Ground-state phase diagram of the Ising model on the simple cubic lattice

The infinite simple cubic lattice consists of the integer points (x, y, z), with metric R² = x² + y² + z². Each site has a spin σ = ±1, and H = Σ J σᵢσⱼ + Σ Y σᵢσⱼσₖσₗ, counting each pair once, with couplings labelled by symmetry class. Y acts on every image of the rectangle (0,0,0), (1,1,0), (0,0,1), (1,1,1) (6 per site).

class | R² | example | pairs per site
1 | 1 | (0,0,0) to (1,0,0) | 3
3 | 3 | (0,0,0) to (1,1,1) | 4

Bound the ground-state energy per site, E₀, for all real J₁, J₃ and Y.

With spatial averages C = ⟨σᵢσⱼ⟩ and U = ⟨σᵢσⱼσₖσₗ⟩, the energy per site is E = 3J₁C₁ + 4J₃C₃ + 6YU. An inequality that holds in every state of a small cluster can be averaged over all the cluster's symmetry images. That makes it a linear constraint on these moments in any configuration, periodic or not. Below, a, b, c, … are the values on a cluster's sites, in order, and brackets give the classes of their pairs.

On the rectangle a (0,0,0), b (1,1,0), c (0,0,1), d (1,1,1), add these lines, whose means follow the arrows:
  −(ac + bd) → −2C₁
  abcd → U
Over 2⁴ states the least sum is −1, so L₁ = 1 − 2C₁ + U ≥ 0.
On the sites of L₁, add:
  −(ad + bc) → −2C₃
  abcd → U
Over 2⁴ states the least sum is −1, so L₂ = 1 − 2C₃ + U ≥ 0.
On the sites of L₁, add:
  ad + bc → 2C₃
  abcd → U
Over 2⁴ states the least sum is −1, so L₃ = 1 + 2C₃ + U ≥ 0.
On the sites of L₁, add:
  ac + bd → 2C₁
  abcd → U
Over 2⁴ states the least sum is −1, so L₄ = 1 + 2C₁ + U ≥ 0.
On the 6-site cluster a (0,0,0), b (1,0,0), c (0,1,0), d (1,1,0), e (0,0,1), f (1,0,1), add:
  −(ac + ae + bd + bf) − 2ab − 3(cd + ef) → −12C₁
  2(cf + de) → 4C₃
  ad + af + bc + be − 2(ce + df) → 0, in a further class 2, with R² = 2
  3cdef → 3U
Over 2⁶ states the least sum is −5, so L₅ = 5 − 12C₁ + 4C₃ + 3U ≥ 0.
On the sites of L₅, add:
  3(cd + ef) + 2ab + ac + ae + bd + bf → 12C₁
  −2(cf + de) → −4C₃
  ad + af + bc + be − 2(ce + df) → 0, in class 2
  3cdef → 3U
Over 2⁶ states the least sum is −5, so L₆ = 5 + 12C₁ − 4C₃ + 3U ≥ 0.
On the cube a (0,0,0), b (1,0,0), c (0,1,0), d (1,1,0), e (0,0,1), f (1,0,1), g (0,1,1), k (1,1,1), add:
  −(ak + bg + cf + de) → −4C₃
  abgk + acfk + adek + bcfg + bdeg + cdef → 6U
Over 2⁸ states the least sum is −2, so L₇ = 1 − 2C₃ + 3U ≥ 0.
On the sites of L₇, add:
  ak + bg + cf + de → 4C₃
  abgk + acfk + adek + bcfg + bdeg + cdef → 6U
Over 2⁸ states the least sum is −2, so L₈ = 1 + 2C₃ + 3U ≥ 0.
On the sites of L₇, add:
  −(ab + ac + ae + bd + bf + cd + cg + dk + ef + eg + fk + gk) → −12C₁
  2(ak + bg + cf + de) → 8C₃
  abgk + acfk + adek + bcfg + bdeg + cdef → 6U
Over 2⁸ states the least sum is −6, so L₉ = 3 − 6C₁ + 4C₃ + 3U ≥ 0.
On the sites of L₇, add:
  ab + ac + ae + bd + bf + cd + cg + dk + ef + eg + fk + gk → 12C₁
  −2(ak + bg + cf + de) → −8C₃
  abgk + acfk + adek + bcfg + bdeg + cdef → 6U
Over 2⁸ states the least sum is −6, so L₁₀ = 3 + 6C₁ − 4C₃ + 3U ≥ 0.

These, with the obvious 1 − U ≥ 0, enclose a polytope with 10 vertices. As E is linear, its least value at a vertex bounds E₀ from below.

vertex | k with Lₖ = 0 | C₁ | C₃ | U | E
I | 1, 2, 5 | 1 | 1 | 1 | 3J₁ + 4J₃ + 6Y
II | 3, 5, 9 | 1/3 | −1 | 1 | J₁ − 4J₃ + 6Y
III | 2, 6, 10 | −1/3 | 1 | 1 | 4J₃ + 6Y − J₁
IV | 3, 4, 6 | −1 | −1 | 1 | 6Y − 3J₁ − 4J₃
V | 1, 5, 7, 8, 9 | 1/3 | 0 | −1/3 | J₁ − 2Y
VI | 4, 6, 7, 8, 10 | −1/3 | 0 | −1/3 | −J₁ − 2Y
VII | 1, 2, 7 | 1/2 | 1/2 | 0 | (3J₁ + 4J₃)/2
VIII | 3, 8, 9 | 1/6 | −1/2 | 0 | (J₁ − 4J₃)/2
IX | 2, 7, 10 | −1/6 | 1/2 | 0 | (4J₃ − J₁)/2
X | 3, 4, 8 | −1/2 | −1/2 | 0 | (−3J₁ − 4J₃)/2

Periodic structures realize these:
I: σ = +1 everywhere.
II: σ = −1 only where z ≡ 0 mod 2 (2-site cell).
III: σ = −1 only where y + z ≡ 0 mod 2 (2-site cell).
IV: σ = −1 only where x + y + z ≡ 0 mod 2 (2-site cell, rock-salt order).
V: σ = −1 only at (0,0,0), with periods (1,0,0), (0,2,0), (0,0,2) (4-site cell).
VI: σ = −1 only where x + 2y − z ≡ 0, 1 mod 4 (4-site cell).
VII: σ = +1 only at (0,0,0), with periods (2,0,0), (0,2,0), (0,0,2) (8-site cell).
VIII: σ = +1 only at (0,0,0), (1,0,0), (0,1,0), with periods (2,0,0), (0,2,0), (0,0,2) (8-site cell).
IX: σ = +1 only at (0,0,0), (1,1,0), (0,0,1), with periods (2,0,0), (0,2,0), (0,0,2) (8-site cell).
X: σ = +1 only at (0,0,0), (1,1,0), (1,0,1), with periods (2,0,0), (0,2,0), (0,0,2) (8-site cell).

As all 10 are realized, the bound is always exact. A realized vertex is a ground state wherever no adjacent vertex (in brackets) is lower, for example:
IV: J₁ ≥ 0 (II), J₁ + 4J₃ ≥ 0 (III), J₁ + 2J₃ ≥ 4Y (VI), 3J₁ + 4J₃ ≥ 12Y (X).
V: J₁ + 2J₃ + 4Y ≥ 0 (I), 2Y ≥ J₃ (II), J₁ ≤ 0 (VI), J₁ + 4J₃ + 4Y ≥ 0 (VII), 4Y ≥ J₁ + 4J₃ (VIII).
VI: J₃ + 2Y ≥ 0 (III), 4Y ≥ J₁ + 2J₃ (IV), J₁ ≥ 0 (V), J₁ + 4J₃ + 4Y ≥ 0 (IX), 4Y ≥ J₁ + 4J₃ (X).
VII: 3J₁ + 4J₃ + 12Y ≥ 0 (I), J₁ + 4J₃ + 4Y ≤ 0 (V), J₁ ≤ 0 (IX).
VIII: J₁ + 12Y ≥ 4J₃ (II), J₁ + 4J₃ ≥ 4Y (V), J₁ ≤ 0 (X).
IX: 4J₃ + 12Y ≥ J₁ (III), J₁ + 4J₃ + 4Y ≤ 0 (VI), J₁ ≥ 0 (VII).
X: 12Y ≥ 3J₁ + 4J₃ (IV), J₁ + 4J₃ ≥ 4Y (VI), J₁ ≥ 0 (VIII).

The last table starts from the box in which each moment has its own range, and admits the Lₖ by cluster size. It counts the region's vertices and those that a structure realizes. The searches whose results were kept took 2 s.

inequalities | vertices | realized | relative volume
none | 8 | 2 | 4.50
up to 4 sites | 5 | 2 | 1.50
up to 6 sites | 7 | 4 | 1.10
up to 8 sites | 10 | 10 | 1.00